A particle in a heptomino

A B · ·
· C · ·
D E F G

A to G are unit squares. Bound the lowest eigenvalue λ of the continuum −∇² in the lettered region, with ψ = 0 on its walls. How is the kinetic energy shared between the directions?

Bounds, including the ranges in percent, are rounded outwards (lower ones down, upper ones up). Gaps and those ranges come from the printed bounds.

Enlarging the region lowers λ, so the enclosing 4×3 box gives λ ≥ π²(1/16 + 1/9) ≥ 1.713. Rounding it into a disc of the same area 7 also lowers it (Faber–Krahn), so λ ≥ 2.4048²π/7 ≥ 2.595. Along a wall-to-wall chord of length ℓ, the kinetic energy is at least π²/ℓ² per unit probability. Summed over the axis-parallel chords through a point, 1/ℓ² is 1/16 + 1/9 = 25/144 in E; 1/9 + 1/4 = 13/36 in B; 1/16 + 1 = 17/16 in D, F and G; 1/9 + 1 = 10/9 in C; 1/4 + 1 = 5/4 in A. So λ ≥ 25π²/144 ≥ 1.713.

The inscribed 4×1 rectangle DEFG gives λ ≤ 17π²/16 ≤ 10.49. A better trial state mixes the normalized ground states of three rectangles, each extended by zero: u₁ on DEFG (4×1, level 10.49), u₂ on BCE (1×3, level 10.97) and u₃ on AB (2×1, level 12.34). Where they overlap, (∫uᵢuⱼ, ∫∇uᵢ·∇uⱼ) is (0.207, 0.356) for u₁u₂; (0.214, 0.767) for u₂u₃. These are rounded to the safe side, and ψ = 10u₁ + 10u₂ + 3u₃ has ∫ψ² ≥ 263.24 and ∫|∇ψ|² ≤ 2374.28, so λ ≤ 9.020.

Hersch's method gives each shared edge its own number p, and adds p∫ψ² over that edge to the energy on one side and −p∫ψ² on the other, which changes nothing in total. Each square then separates into intervals with these Robin coefficients at their ends (∞ at walls), and λ is at least the lowest square's level. The table gives each interval's two coefficients and its ground state, with rounded constants and coordinates measured within the square, and adds up the exact levels, each rounded down.

square | x ends: ground state | y ends: ground state | level ≥
A | (∞, −1.7): sinh(1.55x) | (∞, ∞): sin(πy) | −2.42 + 9.86 = 7.44
B | (1.7, ∞): sin(2.22(1−x)) | (0, ∞): cos(πy/2) | 4.94 + 2.46 = 7.40
C | (∞, ∞): sin(πx) | (−1.5, 0): cosh(1.62(1−y)) | 9.86 − 2.64 = 7.22
D | (∞, −1.7): sinh(1.55x) | (∞, ∞): sin(πy) | −2.42 + 9.86 = 7.44
E | (1.7, 1.6): cos(1.60x − 0.82) | (∞, 1.5): sin(2.17y) | 2.56 + 4.72 = 7.28
F | (−1.6, 1.7): sinh(1.60(1−x) + 1.7) | (∞, ∞): sin(πy) | −2.55 + 9.86 = 7.31
G | (−1.7, ∞): sinh(1.55(1−x)) | (∞, ∞): sin(πy) | −2.42 + 9.86 = 7.44

Hence λ ≥ 7.22, set by C. Subdividing tightens this. Each row below uses the optimal p on its grid for the lower bound, and Rayleigh–Ritz with piecewise biquadratic functions for the upper one. Graded parts grow as 1:3:5:… from both ends.

parts per side | numbers p | functions | lower | upper | gap/upper | time
1 | 6 | 13 | 7.30 | 8.21 | 11% | 7 ms
2 equal | 40 | 81 | 7.41 | 8.08 | 8.3% | 10 ms
4 equal | 192 | 385 | 7.67 | 8.00 | 4.1% | 30 ms
8 equal | 832 | 1665 | 7.82 | 7.97 | 1.9% | 80 ms
8 graded | 832 | 1665 | 7.890 | 7.957 | 0.84% | 80 ms
16 graded | 3456 | 6913 | 7.934 | 7.955 | 0.26% | 0.3 s

The certificate's 7.22 closes 86% of the gap between Faber–Krahn's 2.595 and the upper bound 7.955.

Let T be the ground state's kinetic energy along the x axis. Multiplying that term by t is the same as dividing lengths along the axis by √t, and the new level is at most 7.955 + (t − 1)T.

t | lower | upper | hence
0.25 | 3.3278 | 3.3350 | T ≤ 6.17
0.64 | 6.204 | 6.227 | T ≤ 4.87
0.81 | 7.141 | 7.171 | T ≤ 4.29
1.21 | 8.528 | 8.562 | T ≥ 2.72
1.44 | 9.005 | 9.038 | T ≥ 2.38
4 | 11.543 | 11.566 | T ≥ 1.19

With 7.934 ≤ λ ≤ 7.955, T is 34% to 55% of λ along x (the best trial state has 43.4%).